Effective mass along ∇y from the ground state's density, in a rectangular lattice with plane group p2gg

In the infinite continuum, H = −∇² + (∇²√ρ)/√ρ has ground state √ρ, where

ρ = 1 + 0.9 C₁ − 0.6 C₂
C₁ = cos x cos y
C₂ = sin 2x sin y

The coordinates are the phases of the reciprocal basis vectors, in which ∇² = ∂x² + 1.5∂y². For small k along ∇y the lowest band is φ|k|². Bound φ = m/m*, which is also a mean-field condensate's superfluid fraction at this density.

Bounds are rounded outwards (lower ones down, upper ones up). Percentages come from the printed numbers.

For periodic u, the state √ρ exp(iκ(y + u)) has energy κ²J, where J = ⟨ρ|∇(y + u)|²⟩ is a mean over the cell. The best u is exact to order κ², so φ = min J/1.5. Subdividing the cell proves 0.06 ≤ ρ ≤ 1.94, so φ ≥ 0.06. By Cauchy–Schwarz, any conserved current also gives a lower bound. A uniform one gives φ ≥ 1/⟨1/ρ⟩ ≥ 0.51, and straight streamlines (Leggett) the mean of each line's harmonic mean, φ ≥ 0.59. At fixed y, ρ averages to 1, so no u(y) improves on φ ≤ 1.

Any u has a residual r = ∇·ρ∇(y + u), and correcting it would lower J by exactly ⟨r (−∇·ρ∇)⁻¹ r⟩. Replacing ρ there by its extremes puts the minimum between J − R/0.06 and J − R/1.94, where R = ⟨r (−∇²)⁻¹ r⟩. These nine waves are needed, with −∇²f = tf:

wave | t | mean square
f₁ = cos x sin y | 2.5 | 1/4
f₂ = sin 2x cos y | 5.5 | 1/4
f₃ = sin x | 1 | 1/2
f₄ = sin 2y | 6 | 1/2
f₅ = sin x cos 2y | 7 | 1/4
f₆ = sin 3x | 9 | 1/2
f₇ = cos 2x sin 2y | 10 | 1/4
f₈ = sin 3x cos 2y | 15 | 1/4
f₉ = cos 4x sin 2y | 22 | 1/4

∇y·∇C₁ = −1.5 f₁ and ∇y·∇C₂ = 1.5 f₂. So u = 0 has r = −1.35 f₁ − 0.9 f₂ and R = 1.35²×(1/4)/2.5 + 0.9²×(1/4)/5.5 ≈ 0.2191, giving −1.44 ≤ φ ≤ 0.93, which gains nothing from below. Next vary u in f₁ and f₂.

−∇·(C₁∇f₁) = (3/4) f₄ + (5/4) f₇
−∇·(C₂∇f₁) = −(1/4) f₃ − (1/2) f₅ + (3/4) f₆ − (3/2) f₈
−∇·(C₁∇f₂) = (1/2) f₃ + (5/4) f₅ + (3/2) f₆ + (9/4) f₈
−∇·(C₂∇f₂) = (3/4) f₄ − (11/4) f₉

With coefficients c₁ and c₂, J = 1.5 + 0.675 c₁ + 0.45 c₂ + 0.625 c₁² + 1.375 c₂². Near its minimum, u = −0.54 f₁ − 0.16 f₂ has J ≈ 1.281 and
r = −0.02 f₂ + 0.153 f₃ + 0.2925 f₄ + 0.342 f₅ − 0.027 f₆ + 0.6075 f₇ + 0.81 f₈ + 0.264 f₉.
Then R ≈ 0.0440 (its largest parts being 27% from f₃, 25% from f₈ and 21% from f₇), so 0.36 ≤ φ ≤ 0.84. The best u has the symmetry of ∇y·∇ρ, and all such waves up to a cutoff give:

symmetrized waves in u | J/1.5 ≤ | φ ≥ | φ ≤ | width/(1 − φ) | time
3 with t ≤ 5.5 | 0.85 | 0.43 | 0.84 | 202% | 8 ms
7 with t ≤ 10 | 0.83 | 0.56 | 0.83 | 133% | 1 ms
17 with t ≤ 25 | 0.808 | 0.730 | 0.806 | 37% | 1 ms
38 with t ≤ 58 | 0.800 | 0.781 | 0.800 | 9.4% | 2 ms
84 with t ≤ 130.5 | 0.7974 | 0.7947 | 0.7973 | 1.3% | 2 ms
185 with t ≤ 290.5 | 0.79692 | 0.79675 | 0.79691 | 0.079% | 10 ms
408 with t ≤ 631 | 0.7968845 | 0.7968812 | 0.7968844 | 0.0016% | 30 ms

So 1.2548871 ≤ m*/m ≤ 1.2548922. Second order in ρ − 1 gives 1 − 0.2191/1.5, which is provably too high, by about 28% of 1 − φ. Along ∇x, φ lies in [0.813, 0.814], so that direction is lighter.

Changing the modulation gives:

ρ | second order | certified φ
1 + 0.45 C₁ − 0.3 C₂ | 0.963 | [0.961, 0.962]
1 − 0.6 C₂ | 0.975 | [0.974, 0.975]
1 + 0.9 C₁ | 0.879 | [0.857, 0.858]